The terms of spin 5/2 of i¹⁹ with contact repulsion: a test of Hund's first rule by pair counting

19 spin-½ fermions occupy the 26 states of one l = 6 shell, without spin–orbit coupling. With n_λ the number of pairs of orbital angular momentum λ,
H = 100 n₀ + 25 n₂ + 15 n₄ + 11 n₆ + 10 n₈ + 10 n₁₀ + 16 n₁₂,
scaled and rounded from a contact repulsion. Bound E, the lowest of the 994 terms of spin 5/2, and compare it with the term that Hund's rules pick.

Bounds are rounded outwards (lower ones down, upper ones up), and the distance to Hund's term up. Gaps and percentages come from the printed numbers.

Hund's term ⁸(L = 21) occurs once and contains the determinant with m = 6, …, −6 up and m = 6, 5, 4, 3, 2, 1 down. That has n₀ = 6/13, n₁ = 57/13, n₂ = 30/13, n₃ ≈ 10.57, n₄ = 54/13, n₅ ≈ 17.19, n₆ = 6, n₇ ≈ 24.28, n₈ = 102/13, n₉ ≈ 31.98, n₁₀ = 126/13, n₁₁ ≈ 40.60 and n₁₂ = 150/13, so, from the unrounded numbers, E(⁸(L = 21)) ≈ 592.154. Likewise m = 6, 5, 4, 3, 2, 1, 0, −1, −2, −3, −4, −5 up and m = 6, 5, 4, 3, 2, 1, 0 down is a ⁶(L = 27) state with n₀ = 6/13, n₁ = 54/13, n₂ = 30/13, n₃ ≈ 10.03, n₄ = 54/13, n₅ ≈ 16.34, n₆ = 6, n₇ ≈ 23.18, n₈ ≈ 8.14, n₉ ≈ 31.28, n₁₀ ≈ 10.99, n₁₁ ≈ 40.51 and n₁₂ ≈ 13.45, so, from the unrounded numbers, E ≤ 638.64.

Minimizing ⟨H⟩ over mean n_λ ≥ 0, under conditions that every state obeys, bounds E from below. Of the 171 pairs, spin 5/2 makes Y = n₁ + n₃ + n₅ + n₇ + n₉ + n₁₁ = S(S + 1)/2 + 3·19·17/8 = 251/2 triplets. So E ≥ 455.00, at n₁ = 251/2 and n₈ = 91/2. The squares of the charge and spin multipoles of rank k ≤ 12 can't be negative: G_k = 19 + 2 Σ R_k n_λ ≥ 0 and G′_k = 57 + 2 (Σ_(λ odd) − 3 Σ_(λ even)) R_k n_λ ≥ 0, with the 6j symbol R_k = 13(−1)^λ{6 6 λ; 6 6 k}. The seven holes form pairs too. In a channel of w = 2λ + 1 (singlet) or 3(2λ + 1) (triplet) states, reordering the operators counts h_λ = n_λ + w(1 − 2·19/26) ≥ 0 of them, so n₀ ≥ 6/13, n₁ ≥ 54/13, n₂ ≥ 30/13, n₃ ≥ 126/13, n₄ ≥ 54/13, n₅ ≥ 198/13, n₆ ≥ 6, n₇ ≥ 270/13, n₈ ≥ 102/13, n₉ ≥ 342/13, n₁₀ ≥ 126/13, n₁₁ ≥ 414/13 and n₁₂ ≥ 150/13. With v particles unpaired (the seniority), the quasi-spin Casimir gives n₀ = (19 − v)(9 − v)/52. The levels divide into 73 with v = 5 and 921 with v = 7, so n₀ ≤ 14/13.

Each step imposes the violated condition that raises the bound most. Only the closest runners-up are named, and bounds come from the unrounded minima.
1. Imposing n₁₂ ≥ 150/13 gives E ≥ 524.23, at n₁ = 251/2, n₈ = 883/26 and n₁₂ = 150/13. In its place, n₀ ≥ 6/13 would give 496.53, n₂ ≥ 30/13 would give 489.61 and n₄ ≥ 54/13 would give 475.76.
2. Imposing n₀ ≥ 6/13 gives E ≥ 565.76, at n₀ = 6/13, n₁ = 251/2, n₈ = 67/2 and n₁₂ = 150/13. In its place, n₂ ≥ 30/13 would give 558.84, n₄ ≥ 54/13 would give 545.00 and n₆ ≥ 6 would give 530.23.
3. Imposing n₂ ≥ 30/13 gives E ≥ 600.38, at n₀ = 6/13, n₁ = 251/2, n₂ = 30/13, n₈ = 811/26 and n₁₂ = 150/13. In its place, n₄ ≥ 54/13 would give 586.53.
4. Imposing n₄ ≥ 54/13 gives E ≥ 621.15, at n₀ = 6/13, n₁ = 251/2, n₂ = 30/13, n₄ = 54/13, n₈ = 703/26 and n₁₂ = 150/13. In its place, n₆ ≥ 6 would give 606.38.
5. Imposing n₆ ≥ 6 gives E ≥ 627.15, at n₀ = 6/13, n₁ = 251/2, n₂ = 30/13, n₄ = 54/13, n₆ = 6, n₈ = 547/26 and n₁₂ = 150/13. In its place, n₃ ≥ 126/13 would give no gain.
6. Imposing n₃ ≥ 126/13 gains nothing, but moves the minimum to n₀ = 6/13, n₁ ≈ 115.81, n₂ = 30/13, n₃ = 126/13, n₄ = 54/13, n₆ = 6, n₈ = 547/26 and n₁₂ = 150/13.
7. Imposing n₅ ≥ 198/13 gains nothing, but moves the minimum to n₀ = 6/13, n₁ ≈ 100.58, n₂ = 30/13, n₃ = 126/13, n₄ = 54/13, n₅ = 198/13, n₆ = 6, n₈ = 547/26 and n₁₂ = 150/13.
8. Imposing n₇ ≥ 270/13 gains nothing, but moves the minimum to n₀ = 6/13, n₁ ≈ 79.81, n₂ = 30/13, n₃ = 126/13, n₄ = 54/13, n₅ = 198/13, n₆ = 6, n₇ = 270/13, n₈ = 547/26 and n₁₂ = 150/13.
9. Imposing n₉ ≥ 342/13 gains nothing, but moves the minimum to n₀ = 6/13, n₁ = 107/2, n₂ = 30/13, n₃ = 126/13, n₄ = 54/13, n₅ = 198/13, n₆ = 6, n₇ = 270/13, n₈ = 547/26, n₉ = 342/13 and n₁₂ = 150/13.
10. Imposing n₁₀ ≥ 126/13 gains nothing, but moves the minimum to n₀ = 6/13, n₁ = 107/2, n₂ = 30/13, n₃ = 126/13, n₄ = 54/13, n₅ = 198/13, n₆ = 6, n₇ = 270/13, n₈ = 295/26, n₉ = 342/13, n₁₀ = 126/13 and n₁₂ = 150/13.
11. Imposing n₁₁ ≥ 414/13 gains nothing, but moves the minimum to n₀ = 6/13, n₁ = 563/26, n₂ = 30/13, n₃ = 126/13, n₄ = 54/13, n₅ = 198/13, n₆ = 6, n₇ = 270/13, n₈ = 295/26, n₉ = 342/13, n₁₀ = 126/13, n₁₁ = 414/13 and n₁₂ = 150/13.
12. G₁ = 19 − (42 n₀ + 41 n₁ + 39 n₂ + 36 n₃ + 32 n₄ + 27 n₅ + 21 n₆ + 14 n₇ + 6 n₈ − 3 n₉ − 13 n₁₀ − 24 n₁₁ − 36 n₁₂)/21 is −169/6 there. Imposing G₁ ≥ 0 gains nothing, but moves the minimum to n₀ = 6/13, n₁ ≈ 8.21, n₂ = 30/13, n₃ = 126/13, n₄ = 54/13, n₅ = 198/13, n₆ = 6, n₇ = 270/13, n₈ = 295/26, n₉ ≈ 39.75, n₁₀ = 126/13, n₁₁ = 414/13 and n₁₂ = 150/13.
13. G₂ = 19 + (770 n₀ + 715 n₁ + 609 n₂ + 460 n₃ + 280 n₄ + 85 n₅ − 105 n₆ − 266 n₇ − 370 n₈ − 385 n₉ − 275 n₁₀ + 484 n₁₂)/385 is −2.27 there. Imposing G₂ ≥ 0 gains nothing, but moves the minimum to n₀ = 6/13, n₂ = 30/13, n₃ ≈ 10.28, n₄ = 54/13, n₅ ≈ 30.54, n₆ = 6, n₇ = 270/13, n₈ = 295/26, n₉ = 342/13, n₁₀ = 126/13, n₁₁ ≈ 37.60 and n₁₂ = 150/13.
14. Imposing n₁ ≥ 54/13 gains nothing, but moves the minimum to n₀ = 6/13, n₁ = 54/13, n₂ = 30/13, n₃ = 126/13, n₄ = 54/13, n₅ ≈ 20.710, n₆ = 6, n₇ ≈ 27.783, n₈ = 295/26, n₉ = 342/13, n₁₀ = 126/13, n₁₁ ≈ 36.852 and n₁₂ = 150/13.
15. G₅ = 19 − (5236 n₀ + 3366 n₁ + 578 n₂ − 1700 n₃ − 2320 n₄ − 1107 n₅ + 903 n₆ + 1974 n₇ + 930 n₈ − 1375 n₉ − 1749 n₁₀ + 1936 n₁₁ − 484 n₁₂)/2618 is −0.917 there. Imposing G₅ ≥ 0 gains nothing, but moves the minimum to n₀ = 6/13, n₁ = 54/13, n₂ = 30/13, n₃ = 126/13, n₄ = 54/13, n₅ ≈ 20.97, n₆ = 6, n₇ ≈ 27.17, n₈ = 295/26, n₉ ≈ 26.79, n₁₀ = 126/13, n₁₁ ≈ 36.73 and n₁₂ = 150/13.
Now all 38 hold. The linear program's multipliers give a certificate, in which no term after the first is negative in this sector. Using Σ n_λ = 171,
H = 8153/13 + 6 h₁₂ + 90 h₀ + 15 h₂ + 5 h₄ + h₆ − 10 (Y − 251/2) ≥ 8153/13.

The best S = 5/2 vector in 1,088 determinants, with n_λ ≈ 0.46, 5.52, 2.31, 11.79, 4.17, 17.77, 6.35, 23.83, 9.08, 29.67, 11.58, 36.91, 11.55, gives E ≤ 627.66. Its excess of 0.51 over 627.15 comes from the certificate's terms (multiplier times value in the unrounded state), led by 1·0.353 for h₆ (69%), 5·0.0173 for h₄ (17%), 6·0.00754 for h₁₂ (9%) and 15·0.00128 for h₂ (4%). The other 1% is rounding. The linear program (20 ms) leaves a gap of 1.4% of 35.51, that vector's distance to ⁸(L = 21). For O cubic in the fermion operators, O†O + OO† ≥ 0 has no three-body part. These T1 and T2 conditions (0.3 s) don't change the figure.
So 34.99 ≤ E − E(⁸(L = 21)) ≤ 35.51. The terms of spin 5/2 obey Hund's first rule, as is proved from step 3 on.

Lower and upper bounds on the lowest term of each spin, measured from ⁸(L = 21):
S | how many | linear program | + T1, T2 | at most
7/2 | 94 | 0.00 | 0.00 | 0.00
5/2 | 994 | 34.99 | 34.99 | 35.51
3/2 | 3,496 | 59.99 | 59.99 | 61.12
1/2 | 4,484 | 74.99 | 74.99 | 76.49
The ground state has S = 7/2, and a change of spin costs at least 34.99.